A one-dimensional cluster A₂BC with contact forces

The real line holds two bosons A of mass 1, one particle B of mass 1 and one particle C of mass 5. H = Σpᵢ²/2mᵢ + Σgᵢⱼδ(xᵢ − xⱼ) over six pairs (ħ = 1), where g(AA) = 2, g(AB) = −1, g(AC) = −1 and g(BC) = −1. Is A₂BC stable, and where is the bottom E of its spectrum?

Decimal bounds, including those on the margin of stability, are rounded outwards (lower ones down, upper ones up). Percentages come from the printed bounds.

A pair of reduced mass μ has the cusp exp(−κ|x|), with κ = −μg: κ(AA) = −2 × 1/2 = −1, κ(AB) = 1 × 1/2 = 1/2, κ(AC) = 1 × 5/6 = 5/6 and κ(BC) = 1 × 5/6 = 5/6. So AB is bound at −½ × 1/2 × 1 = −1/4, AC is bound at −½ × 5/6 × 1 = −5/12 and BC is bound at −½ × 5/6 × 1 = −5/12.

Hall–Post: the internal kinetic energy is the sum of the pairs' relative ones with weights (mᵢ + mⱼ)/8, and each weight divides that pair's energy. Dropping the AA repulsion leaves E ≥ −2 × (1/4)/(1/4) − 2 × (5/12)/(3/4) − (5/12)/(3/4) = −11/3 ≥ −3.6667.

Barta: E is at least the least Hψ/ψ of any positive ψ. The product ψ of the six cusps cancels every δ, and decays in each gap at the rate a = Σκ of the pairs spanning it. With vᵢ = −∂ᵢ ln ψ/mᵢ, the six orderings up to reflection have
ordering | a | v | Hψ/ψ = −Σ½mv² | probability
AABC | 1/3, 8/3, 5/2 | −1/3, −7/3, 1/6, 1/2 | −1/18 − 49/18 − 1/72 − 5/8 = −41/12 | 77/1950
AACB | 1/3, 8/3, 11/6 | −1/3, −7/3, 1/6, 11/6 | −1/18 − 49/18 − 5/72 − 121/72 = −163/36 | 7/130
ABAC | 1/3, 7/6, 5/2 | −1/3, −5/6, −4/3, 1/2 | −1/18 − 25/72 − 8/9 − 5/8 = −23/12 | 88/975
ABCA | 1/3, 7/6, 1/3 | −1/3, −5/6, 1/6, 1/3 | −1/18 − 25/72 − 5/72 − 1/18 = −19/36 | 44/65
ACAB | 1/3, 7/6, 11/6 | −1/3, −1/6, −2/3, 11/6 | −1/18 − 5/72 − 2/9 − 121/72 = −73/36 | 8/65
BAAC | 11/6, 7/6, 5/2 | −11/6, 2/3, −4/3, 1/2 | −121/72 − 2/9 − 8/9 − 5/8 = −41/12 | 16/975
The least value, in AACB, proves E ≥ −163/36 ≥ −4.5278. The probabilities go as 1/Πa, and averaging gives E ≤ −1579/1300 ≤ −1.2146.

The v need not be a gradient. Squaring ∂ᵢ + mᵢvᵢ proves E ≥ −max Σ½mv² whenever the separation speeds of two neighbours, before and after their exchange, add up to at least −2g: −4 for AA, 2 for AB, 2 for AC and 2 for BC. The optimum rounds to this, with v reversed and negated in mirror images.
ordering | v | Σ½mv²
AABC | 0, −1.71, −0.37, 0.41 | 1.95075
AACB | 0, −1.52, 0.05, 1.27 | 1.9679
ABAC | −1.05, −1.12, −0.46, 0.52 | 1.96025
ABCA | −1.29, −0.82, 0.18, 1.2 | 1.96925
ACAB | −0.79, −0.23, 0.2, 1.73 | 1.96075
BAAC | −1.21, 0.86, −1.14, 0.3 | 1.97665
In ABCA, for instance, AB has 0.47 + 1.53 = 2 with BACA, BC has 1 + 1 = 2 with ACBA and CA has 1.02 + 0.98 = 2 with ABAC. Hence E ≥ −1.97665.

For an upper bound, let the rate in a gap depend freely on the two groups that it separates: a = 0.79 for A–ABC, 1.6 for B–A₂C, 2.4 for C–A₂B, 2.4 for A₂–BC and 1.6 for AB–AC.
ordering | probability, rounded to sum to 1 | v | Σ½mv² | contacts Σga
AABC | 0.0866 | −0.79, −1.61, 0, 0.48 | 2.184 | 1.58 − 2.4 − 2.4 = −3.22
AACB | 0.1299 | −0.79, −1.61, 0.16, 1.6 | 2.952 | 1.58 − 2.4 − 1.6 = −2.42
ABAC | 0.1299 | −0.79, −0.81, −0.8, 0.48 | 1.536 | −0.79 − 1.6 − 2.4 = −4.79
ABCA | 0.3946 | −0.79, −0.81, 0.162, 0.79 | 1.018 | −0.79 − 1.6 − 0.79 = −3.18
ACAB | 0.1949 | −0.79, −0.162, 0, 1.6 | 1.658 | −0.79 − 1.6 − 1.6 = −3.99
BAAC | 0.0641 | −1.6, 0, −0.8, 0.48 | 2.176 | −1.6 + 3.2 − 2.4 = −0.8
The unrounded entries give E ≤ −1.6627, and sums of 3, 8 and 24 such functions, with identical particles told apart and then symmetrized, give −1.7208, −1.7409 and −1.7458 (1.4 s).

Against E ≤ −1.7458, relative gaps are 110% for Hall–Post, 159% for Barta and 13% for the unrounded v, whose bound is −1.9646 (20 ms). Dropping the AA repulsion lowers that to −2.555. Uncertified, the optimum's multipliers (and the trial state) give probability 0.243 (0.336) to ABCA, 0.180 (0.199) to ACAB and 0.230 (0.165) to AACB, the trial state's three likeliest orderings, while ⟨δ⟩ is 0.03 (0.21) for AA, 0.67 (0.64) for AB, 0.78 (0.78) for AC and 1.09 (1.08) for BC.

The same bound on the fragments gives thresholds of at least −1.4497 for A + ABC, −2/3 for AB + AC, at least −0.6156 for B + A₂C, at least −0.4445 for C + A₂B and −5/12 for A₂ + BC. So A₂BC is stable, by at least 0.2961, or about 17% of |E|.